The magnetization curve of the spin-1 XX sawtooth chain

Each cell n ∈ ℤ has spins aₙ and bₙ of length 1 (ħ = 1), and

H = H₀ − h Sᶻ_total, with H₀ = Σₙ [aˣₙbˣₙ + aʸₙbʸₙ + bˣₙaˣₙ₊₁ + bʸₙaʸₙ₊₁ − 0.75 (aˣₙaˣₙ₊₁ + aʸₙaʸₙ₊₁)].

Bound M, the ground state's Sᶻ per cell, for h ≥ 0.

Bounds on energies, M and h are rounded outwards (lower ones down, upper ones up). Widths come from the printed bounds.

Let e(h) be the ground-state energy per cell. At h = 2, the translates of

K = 0.25 (aˣ₁bˣ₁ + aʸ₁bʸ₁) + 0.75 (aˣ₂bˣ₂ + aʸ₂bʸ₂) + bˣ₁aˣ₂ + bʸ₁aʸ₂ − 0.75 (aˣ₁aˣ₂ + aʸ₁aʸ₂) − 0.5 aᶻ₁ − 1.5 aᶻ₂ − 1.25 bᶻ₁ − 0.75 bᶻ₂

add up to H. The lowest sectors of K begin at −4.076 for total Sᶻ = 1 (16 states), −4.450 for 2 (10), −4.446 for 3 (4) and −4 for 4 (1). So e(2) ≥ −4.450.

Below, L ≤ e comes in the same way from clusters of up to seven spins, with optimized weights. These are separate certificates, which are not printed, and L(2) = −4.372 improves on the bound from K. A matrix-product state with ⟨H₀⟩ ≤ ε and magnetization m (both rounded safely) gives e ≤ U = ε − hm, rounded up. Reversing all spins shows that M ≥ 0 for h > 0. A ground state at h is a trial state at h′, so (h′ − h)M ≤ U(h) − L(h′), and the best h′ on each side gives the last column. A cluster certificate proves M = 2 for h > 2.887.

h | ε | m | U | L | proved M
0 | −2.9667 | 0 | −2.9667 | −3.031 | within ±0.31
0.25 | −2.9445 | 0.1778 | −2.9889 | −3.046 | 0 to 0.48
0.5 | −2.8786 | 0.3535 | −3.0553 | −3.117 | 0.04 to 0.64
0.75 | −2.7712 | 0.5256 | −3.1654 | −3.224 | 0.23 to 0.81
1 | −2.6245 | 0.6934 | −3.3179 | −3.373 | 0.40 to 0.96
1.25 | −2.4405 | 0.857 | −3.5117 | −3.57 | 0.57 to 1.13
1.5 | −2.2201 | 1.0173 | −3.746 | −3.794 | 0.74 to 1.26
1.75 | −1.963 | 1.1756 | −4.0203 | −4.073 | 0.90 to 1.41
2 | −1.6676 | 1.3331 | −4.3338 | −4.372 | 1.07 to 1.55
2.25 | −1.331 | 1.4915 | −4.6868 | −4.729 | 1.25 to 1.68
2.5 | −0.9471 | 1.6531 | −5.0798 | −5.106 | 1.41 to 1.84
2.75 | −0.4857 | 1.8286 | −5.5143 | −5.538 | 1.63 to 1.95
3 | 0 | 2 | −6 | −6 | 2

The trial magnetization rises at every step of this grid until it saturates.

At h = 1.5, the rows 1 and 2 give (−3.373 + 3.746)/0.5 ≤ M ≤ (−3.746 + 4.372)/0.5. That interval depends on the cluster (a run of sites in the order a₁, b₁, a₂, …) as follows. The row a₁…b₂ beats the −4.450 of K on the same cluster, because K has simple weights in place of the optimal ones.

best of up to three clusters of each length, by the sum of both L | L(1) | L(2) | M(1.5) | width, as a part of saturation | time
a₁b₁a₂ | −3.653 | −4.539 | 0.18 to 1.59 | 71% | 0.05 s
a₁…b₂ | −3.499 | −4.446 | 0.49 to 1.40 | 46% | 0.08 s
a₁…a₃ | −3.419 | −4.425 | 0.65 to 1.36 | 36% | 0.2 s
a₁…b₃ | −3.406 | −4.405 | 0.68 to 1.32 | 32% | 0.6 s
first table (up to 7 spins) | −3.373 | −4.372 | 0.74 to 1.26 | 26% | 1 s

The rounded table can't prove an exactly flat plateau, but it limits how wide one can be. A state of magnetization M has ⟨H₀⟩ ≥ L + hM for every row of the first table. To be a ground state it must lie at or below every trial energy, which is possible only between the fields listed here for chosen values of M.

M | ⟨H₀⟩ ≥ | lowest h | highest h
0 | −3.031 | 0 | (−2.8786 + 3.031)/0.3535 ≤ 0.44
1 | −2.294 | (−2.294 + 2.6245)/(1 − 0.6934) ≥ 1.07 | (−1.6676 + 2.294)/(1.3331 − 1) ≤ 1.89